Choosing moments to bound the energy of a C₁₁H₁₁ radical with one pentagon in the Hubbard model

The molecule is C₁₁H₁₁, with the SMILES [CH2]C(=C)C(C=C)=C1C=CC=C1. Its 11 carbons, numbered in that order, have one π orbital each, and the 11 bonds are 1–2–3, 4–5–6, 7–8–9–10–11, 2–4, 4–7 and 7–11. The Hamiltonian is H = −t Σ hᵢⱼ + U Σ nᵢ↑nᵢ↓, where hᵢⱼ = Σσ (c†ᵢσ cⱼσ + h.c.) hops along a bond. Here t = 1 and U = 4, so energies are in units of t.

E₀ is the lowest energy of this finite lattice model with 11 π electrons. Which of nine families of constraints raise a lower bound on it most?

Bounds are rounded outwards (lower ones down, upper ones up), and in the table of candidates, shares between 1.5% and 2% are rounded down. Unless stated otherwise, gaps and percentages come from the printed numbers.

The Hückel levels are −2.287, −1.791, −1.199, −0.752, −0.618, 0, 0.139, 1.155, 1.528, 1.618 and 2.207, so 11 free electrons leave an open shell, with one in the orbital at 0, at a total of −13.29. With the interaction, the best determinant found gives E₀ ≤ −4.744, and a Lanczos vector of spin 1/2 over 213,444 determinants gives E₀ ≤ −5.999. Their difference, 1.255, serves as the correlation energy.

A ground state chosen with total Sᶻ = ½ makes the matrix ⟨A†B⟩ positive semidefinite for A, B in any list of operators, and has ⟨A†(Σnᵢ − 11)⟩ = ⟨A†(Sᶻ − ½)⟩ = 0, so the least ⟨H⟩ under these conditions is a lower bound. The first list has 1, cᵢσ, nᵢ, nᵢ↑nᵢ↓, cᵢ↑cᵢ↓, the spins Sᵢ and their adjoints. Averaging over the four permutations of the atoms that preserve H leaves 431 unknown moments, and the bound is −13.050. No state has the optimal moments found. They make atom 2 empty, single and double with probabilities p₀ = 0.000, p₁ = 1.000 and p₂ = 0.000, for which Cauchy–Schwarz limits √(⟨h₁₂⟩² + ⟨h₂₃⟩² + ⟨h₂₄⟩²) to √(8p₁)(√p₀ + √p₂) = 0.00, yet they have √(1.292² + 1.292² + 0.773²) = 1.98.

At atom 2 the equations of motion are
  [c₂↑, H] = −c₁↑ − c₃↑ − c₄↑ + 4n₂↓c₂↑,
  [n₂↓c₂↑, H] = 4n₂↓c₂↑ − (n₂↓c₁↑ − S⁻₂c₁↓ + c†₁↓c₂↑c₂↓) − (n₂↓c₃↑ − S⁻₂c₃↓ + c†₃↓c₂↑c₂↓) − (n₂↓c₄↑ − S⁻₂c₄↓ + c†₄↓c₂↑c₂↓).
They suggest some of these nine candidates, each taken together with adjoints, spin-rotated images and i ↔ j:
- Hubbard operators: nᵢ↓cᵢ↑ on the 11 atoms
- bond hops: c†ᵢσ cⱼσ′ on the 11 bonds
- spin-dressed electrons: Sᶻᵢcⱼ↑ + S⁻ᵢcⱼ↓ on the 11 bonds
- charge-dressed electrons: nᵢcⱼ↑ on the 11 bonds
- spin twists: Sᵢ×Sⱼ on the 11 bonds
- assisted hops: Σσ (nᵢ,−σ − ½)c†ᵢσ cⱼσ on the 11 bonds
- distant spin dressings: Sᶻᵢcₖ↑ + S⁻ᵢcₖ↓ on the 14 pairs i, k two bonds apart
- distant pair dressings: c†ₖ↓cᵢ↑cᵢ↓ on the 14 pairs i, k two bonds apart
- two-site density matrices: ρ ⪰ 0 on the 11 bonds

Each round tries every candidate left. The table gives the share of the remaining gap that it closes, and the best is kept. A row ends when its family is kept, and too large means over 3500 moments. Nothing tried in round 4 reaches 2%, so we stop there. Figures for sets whose bounds aren't printed use unrounded values.

candidate | round 1 | round 2 | round 3 | round 4
Hubbard operators | 84%
bond hops | 80% | 5% | 11% | 1.5%
spin-dressed electrons | 0% | 58%
charge-dressed electrons | 63% | 15% | 4% | too large
spin twists | 0% | 0% | 12% | 1.6%
assisted hops | 51% | 0% | 0.1% | 0.1%
distant spin dressings | 0% | 29% | 48%
distant pair dressings | 2% | 2% | 2% | too large
two-site density matrices | 45% | 0.1% | 1% | 0.2%

round | added | moments | largest block | seconds for the kept set | E₀ ≥ | gap/correlation energy
1 | Hubbard operators | 617 | 23 | 0.3 | −7.123 | 90%
2 | spin-dressed electrons | 1265 | 31 | 1.8 | −6.475 | 38%
3 | distant spin dressings | 2632 | 49 | 9.4 | −6.248 | 20%

The spin-dressed electrons work together with the Hubbard operators: they raise the bound by under 0.001 in round 1, but by 0.648 in round 2. Once the Hubbard operators are in, the gain from bond hops falls from 5.655 to 0.051. Leaving one family out of the final set multiplies its gap by 28 (Hubbard operators), 3.2 (spin-dressed electrons) and 1.91 (distant spin dressings).

Here are some uncertified moments of the optima found, beside the symmetry-averaged trial state's. Spin correlations are left out where the energy needn't fix them yet.

moment | round 1 | round 2 | round 3 | trial state
⟨n₁⟩ | 0.997 | 0.997 | 0.998 | 0.998
⟨n₂⟩ | 0.993 | 0.995 | 0.997 | 0.996
⟨n₄⟩ | 0.993 | 0.986 | 0.989 | 0.979
⟨n₅⟩ | 0.996 | 0.994 | 0.997 | 0.995
⟨n₆⟩ | 0.998 | 0.996 | 0.997 | 0.996
⟨n₇⟩ | 1.007 | 1.004 | 0.997 | 0.987
⟨n₈⟩ | 1.004 | 1.010 | 1.010 | 1.020
⟨n₁↑n₁↓⟩ | 0.045 | 0.052 | 0.055 | 0.056
⟨n₂↑n₂↓⟩ | 0.119 | 0.116 | 0.119 | 0.118
⟨n₄↑n₄↓⟩ | 0.097 | 0.104 | 0.112 | 0.111
⟨n₅↑n₅↓⟩ | 0.095 | 0.096 | 0.099 | 0.097
⟨n₆↑n₆↓⟩ | 0.057 | 0.064 | 0.069 | 0.072
⟨n₇↑n₇↓⟩ | 0.112 | 0.115 | 0.114 | 0.111
⟨n₈↑n₈↓⟩ | 0.085 | 0.097 | 0.099 | 0.110
⟨h₁₂⟩ | 1.030 | 0.976 | 0.962 | 0.991
⟨h₂₄⟩ | 0.804 | 0.770 | 0.754 | 0.640
⟨h₄₅⟩ | 0.928 | 0.853 | 0.811 | 0.698
⟨h₄₇⟩ | 0.850 | 0.938 | 1.014 | 1.133
⟨h₅₆⟩ | 1.213 | 1.224 | 1.240 | 1.307
⟨h₇₈⟩ | 0.923 | 0.818 | 0.757 | 0.624
⟨h₈₉⟩ | 1.048 | 1.090 | 1.123 | 1.285
⟨S₁·S₂⟩ | – | −0.355 | −0.325 | −0.345
⟨S₂·S₄⟩ | – | −0.228 | −0.174 | −0.122
⟨S₄·S₅⟩ | – | −0.280 | −0.209 | −0.155
⟨S₄·S₇⟩ | – | −0.319 | −0.310 | −0.374
⟨S₅·S₆⟩ | – | −0.507 | −0.500 | −0.543
⟨S₇·S₈⟩ | – | −0.262 | −0.200 | −0.106

With the multipliers checked in interval arithmetic, the families kept give −6.248 ≤ E₀ ≤ −5.999. For other values of U, here is the bracket with the first list and Hubbard operators, and the share of it that one more family closes.

U | 1 | 2 | 8 | 16
E₀ ≤ | −10.834 | −8.805 | −3.423 | −1.782
E₀ ≥ | −11.049 | −9.424 | −4.566 | −2.544
bond hops | 1% | 4% | 3% | 2%
spin-dressed electrons | 63% | 62% | 59% | 64%
charge-dressed electrons | 24% | 16% | 15% | 12%
spin twists | 0% | 0% | 0% | 0%
assisted hops | 0% | 0% | 0% | 0%
distant spin dressings | 56% | 45% | 18% | 9%
distant pair dressings | 16% | 7% | 0.5% | 0.1%
two-site density matrices | 3% | 1% | 0.3% | 0.3%